Sturmian bounds for H₅⁴⁺ as a piece of the square lattice

Nuclei 1–5, each of charge 1, are fixed in the xy plane at (0,0), (0,1), (1,1), (1,2) and (2,2), in units of 2.5. An electron in ℝ³, at distances r₁, …, r₅ from them, has H = −½Δ − 1/r₁ − … − 1/r₅ in atomic units. We enclose its ground energy E.

Bounds are rounded outwards (lower ones down, upper ones up), and the ratios Mv/v up for E's lower bound and down for its upper one. Gaps and percentages of −E come from the printed bounds.

The point group C₂v makes the sites within {1,5} and {2,4} equivalent. The table gives the distances Rᵢⱼ, the potential of the other charges Zⱼ, and ⟨H⟩ (rounded up) in each nucleus's own 1s orbital. Distances, overlaps and matrices are shown rounded, but used unrounded.
site | to 1 | to 2 | to 3 | to 4 | to 5 | Σ Zⱼ/Rᵢⱼ | 1s energy
1 | 0 | 2.5 | 3.54 | 5.59 | 7.07 | 1.00 | −1.49
2 | 2.5 | 0 | 2.5 | 3.54 | 5.59 | 1.26 | −1.74
3 | 3.54 | 2.5 | 0 | 2.5 | 3.54 | 1.37 | −1.84
Site 3 gives E ≤ −1.84, and merging all 5 units of charge gives E ≥ −12.5.

In the inner product of −½Δ + k²/2, k/rᵢ = Σₙ Pᵢₙ/n, where Pᵢₙ projects on the n² Sturmians of shell n about site i (hydrogen orbitals, all with exponent k). So H ≥ −k²/2 exactly when K = Σ ZᵢPᵢₙ/n is at most k (Birman–Schwinger). Past shell N, replacing 1/n by 1/(N+1) raises K and gives a lower bound on E, while replacing it by 0 gives an upper bound. As Σₙ Pᵢₙ = 1, either leaves a finite matrix.

For N = 1, K ≤ 2.5 + ½Σ ZᵢPᵢ₁, and that sum's nonzero eigenvalues are those of Mᵢⱼ = S(Rᵢⱼ)Zⱼ, with the overlap S(R) = (1+kR)e^(−kR). For a positive v, the top one lies between the least and greatest (Mv)ᵢ/vᵢ (Collatz–Wielandt). At k = 3.05, S(2.5) = 0.0042 and the rest are under 0.0005. With v = 1 the greatest ratio is 1.009. So K ≤ 2.5 + 1.009/2 ≤ 3.05, and E ≥ −4.65125.
For the upper bound, K ≥ Σ ZᵢPᵢ₁. At k = 1.3, S(2.5) = 0.165, S(3.54) = 0.056, S(5.59) = 0.0058 and S(7.07) = 0.0010. Here are M, with its columns summed over equivalent sites, and a v:
M | 1,5 | 2,4 | 3 | v | Mv/v
1 | 1.001 | 0.171 | 0.056 | 1 | 1.455
2 | 0.171 | 1.056 | 0.165 | 2 | 1.306
3 | 0.113 | 0.330 | 1 | 2 | 1.386
So K reaches 1.306 ≥ 1.3, and E ≤ −0.845.

More shells, with k tuned, give these bounds in interval arithmetic. Only functions invariant under C₂v are needed, as the ground state is positive.
N | functions | tail 5/(N+1) | lower | upper | gap/(−E) | time
1 | 3 | 5/2 | −4.52 | −0.88 | 185% | 20 ms
2 | 11 | 5/3 | −2.80 | −1.21 | 81% | 20 ms
3 | 27 | 5/4 | −2.24 | −1.52 | 37% | 20 ms
4 | 53 | 1 | −2.08 | −1.73 | 18% | 20 ms
6 | 146 | 5/7 | −1.999 | −1.924 | 3.8% | 40 ms
8 | 310 | 5/9 | −1.985 | −1.958 | 1.4% | 70 ms
12 | 931 | 5/13 | −1.9781 | −1.9699 | 0.42% | 0.8 s
15 | 1732 | 5/16 | −1.9767 | −1.9723 | 0.22% | 3.5 s
From N = 8 to 15 the gap falls like N^−2.9. The upper bound passes site 3's −1.84 by N = 6. An uncertified Ritz calculation in 251 Gaussians gives −1.9750.

A cut only misprices the weight beyond it. Here, uncertified, are the N = 15 trial state's weights ⟨Pᵢₙ⟩ in percent, the Gaussians' ⟨1/rᵢ⟩ = −∂E/∂Zᵢ, and the same derivative of the N = 2 lower bound.
site | n=1 | 2 | 3 | 4 | 5 | 6 | n>6 | ⟨1/rᵢ⟩ | at N=2
1 | 1.8 | 5.1 | 14.5 | 24.5 | 23.0 | 14.1 | 17.0 | 0.301 | 0.860
2 | 16.8 | 20.0 | 25.1 | 21.8 | 9.1 | 2.7 | 4.5 | 0.542 | 1.11
3 | 40.5 | 29.3 | 17.4 | 8.0 | 2.2 | 0.9 | 1.7 | 0.796 | 1.25
So ⟨−½Δ⟩ ≈ −1.975 + 2×0.301 + 2×0.542 + 0.796 ≈ 0.51. Cutting only some sites from 8 shells to 2 drops the lower bound from −1.985 to −2.346 for {1,5} (18% of −E), −2.149 for {2,4} (8.3%) and −2.017 for {3} (1.6%).

Changing the charge of {2,4}, at N = 8:
charge | E
0.25 | [−1.294, −1.272]
0.5 | [−1.503, −1.482]
0.75 | [−1.730, −1.709]
1 | [−1.985, −1.958]
1.25 | [−2.291, −2.238]
1.5 | [−2.68, −2.56]
E is concave in it, with slope −2⟨1/r₂⟩. So the chords from 1 to 0.75 and 1.25 prove 0.45 ≤ ⟨1/r₂⟩ ≤ 0.666.